A dilute two-dimensional Bose gas with three repulsive steps

Spinless bosons fill the plane, with ħ = mass = 1 and a pair potential v(r) that is 100 up to r = 0.1, 36 up to r = 0.9, 4 up to r = 1 and 0 beyond. We bound the ground-state energy per particle, e, in the thermodynamic limit, at the densities n = 0.00005, n = 5×10⁻⁷, n = 10⁻¹⁴ and n = 2×10⁻⁴⁷.

Bounds on e are rounded outwards (lower ones down, upper ones up), and the gaps between them come from the printed numbers. Each k² is rounded down.

Solve ∇²f = vf outwards, with I₀(κr) and K₀(κr), κ = √v: κ = 10 gives f′/f = 4.464 at r = 0.1, κ = 6 gives f′/f = 5.412 at r = 0.9 and κ = 2 gives f′/f = 3.486 at r = 1. Matching ln(r/a) gives the scattering length a = exp(−1/3.486) = 0.7506. Energies marked * are in units of the dilute limit, 2πn/|ln na²|.

Dyson's lemma. If −∇²f + vf = k²f has f > 0 and f′ ≥ 0 up to R, then integrating along rays in the other particles' Voronoi cells gives H ≥ k²X/2, where X counts the particles with a neighbour within R. The others form a packing, so their share is at most 2/(√3 nR²) (Thue), and e ≥ k²(1 − share)/2.

From above, take such an f with f′(b) just above 0, scaled to 1 from b on. Its product over pairs has e = (n/2)∫g(v − ½∇²ln f) (Jackson–Feenberg). The bracket is nonnegative, and as f ≤ 1 the pair distribution obeys g ≤ f²/(1 − h)², with h = n∫(1 − f²). So e ≤ e₂/(1 − h)², where e₂ = (n/2)∫(f′² + vf²).

Quantity | n = 0.00005 | n = 5×10⁻⁷ | n = 10⁻¹⁴ | n = 2×10⁻⁴⁷
na² | 0.0000282 | 2.82×10⁻⁷ | 5.63×10⁻¹⁵ | 1.13×10⁻⁴⁷
R | 220 | 2100 | 1.5×10⁷ | 3.4×10²³
k² | 0.00000833 | 6.29×10⁻⁸ | 5.53×10⁻¹⁶ | 3.22×10⁻⁴⁹
packed share | 0.477 | 0.5237 | 0.5132 | 0.499
e* ≥ | 0.0726 | 0.0719 | 0.0702 | 0.0693
b | 60 | 600 | 4×10⁶ | 10²³
h | 0.06719 | 0.04362 | 0.0165 | 0.00594
e₂* | 1.25707 | 1.16795 | 1.0758 | 1.0198
e* ≤ | 1.4447 | 1.2770 | 1.1122 | 1.0321

Cells (Lieb–Yngvason). In Neumann cells of side ℓ, keep a share η of the kinetic energy, with gap Δ = ηπ²/(2ℓ²), and turn the rest into UX, with U = (1 − η)k²/2. In the constant state |0⟩ of p particles, let q be the chance that a pair is within R, and q₀ ≤ 1 its value without walls. Then ⟨X⟩ ≥ x = p(q/q₀)(1 − (1 − q₀)^(p−1)), and counting pairs gives ⟨X²⟩/⟨X⟩ ≤ w = min(p, p(p − 1)q[2 + (p − 2)(4q₀ + (p − 3)q)]/x). Since X ≥ X|0⟩⟨0|X/⟨X⟩, the cell's energy Eₚ is at least the smaller root of E² − (Δ + Uw)E + ΔUx, and E₁ = 0. If Eₚ ≥ μp − c up to a p at which Eₚ ≥ μp, superadditivity extends that to all p, and e ≥ μ − c/(nℓ²). The tables show a few p, and their x, w and Eₚ* use unrounded inputs.

n = 0.00005: ℓ = 200, R = 65, k² = 0.000126 and η = 0.64 give Δ* = 2.63, U* = 0.756 and q = 0.2459. Take μ* = 0.2228.
p | 2 | 3 | 5
x | 0.4917 | 1.230 | 2.966
w | 2.000 | 3.000 | 5.000
Eₚ* | 0.2515 | 0.5650 | 1.115
Eₚ* − μ*p | −0.1941 | −0.1034 | 0.001
The worst of all p ≤ 5 is p = 1, so e* ≥ 0.2228 − 0.2228/2, which certifies 0.111.

n = 5×10⁻⁷: ℓ = 2100, R = 640, k² = 8.1×10⁻⁷ and η = 0.61 give Δ* = 3.28, U* = 0.758 and q = 0.2206. Take μ* = 0.2420.
p | 2 | 4 | 6
x | 0.4412 | 1.950 | 3.728
w | 2.000 | 4.000 | 6.000
Eₚ* | 0.2408 | 0.8948 | 1.454
Eₚ* − μ*p | −0.2432 | −0.0732 | 0.002
The worst of all p ≤ 6 is p = 2, so e* ≥ 0.2420 − 0.2432/2.205, which certifies 0.131.

n = 10⁻¹⁴: ℓ = 1.4×10⁷, R = 4.5×10⁶, k² = 6.64×10⁻¹⁵ and η = 0.4 give Δ* = 5.26, U* = 1.04 and q = 0.2414. Take μ* = 0.3786.
p | 2 | 4 | 6
x | 0.4827 | 2.058 | 3.834
w | 2.000 | 4.000 | 6.000
Eₚ* | 0.3794 | 1.405 | 2.273
Eₚ* − μ*p | −0.3778 | −0.1094 | 0.0014
The worst of all p ≤ 6 is p = 1, so e* ≥ 0.3786 − 0.3786/1.96, which certifies 0.185.

n = 2×10⁻⁴⁷: ℓ = 3.7×10²³, R = 9.1×10²², k² = 4.6×10⁻⁴⁸ and η = 0.35 give Δ* = 10.9, U* = 1.29 and q = 0.1522. Take μ* = 0.5101.
p | 2 | 3 | 6 | 9
x | 0.3044 | 0.8264 | 3.130 | 5.873
w | 2.000 | 3.000 | 6.000 | 9.000
Eₚ* | 0.3243 | 0.8310 | 2.764 | 4.597
Eₚ* − μ*p | −0.6959 | −0.6993 | −0.2966 | 0.0061
The worst of all p ≤ 9 is p = 3, so e* ≥ 0.5101 − 0.6993/2.738, which certifies 0.254.

Result | n = 0.00005 | n = 5×10⁻⁷ | n = 10⁻¹⁴ | n = 2×10⁻⁴⁷
e* ≥, cells reoptimized for Temple's Ux(Δ − Uw)/(Δ − Ux) | 0.0798 | 0.0873 | 0.150 | 0.234
best gap/upper bound | 92% | 90% | 83% | 75%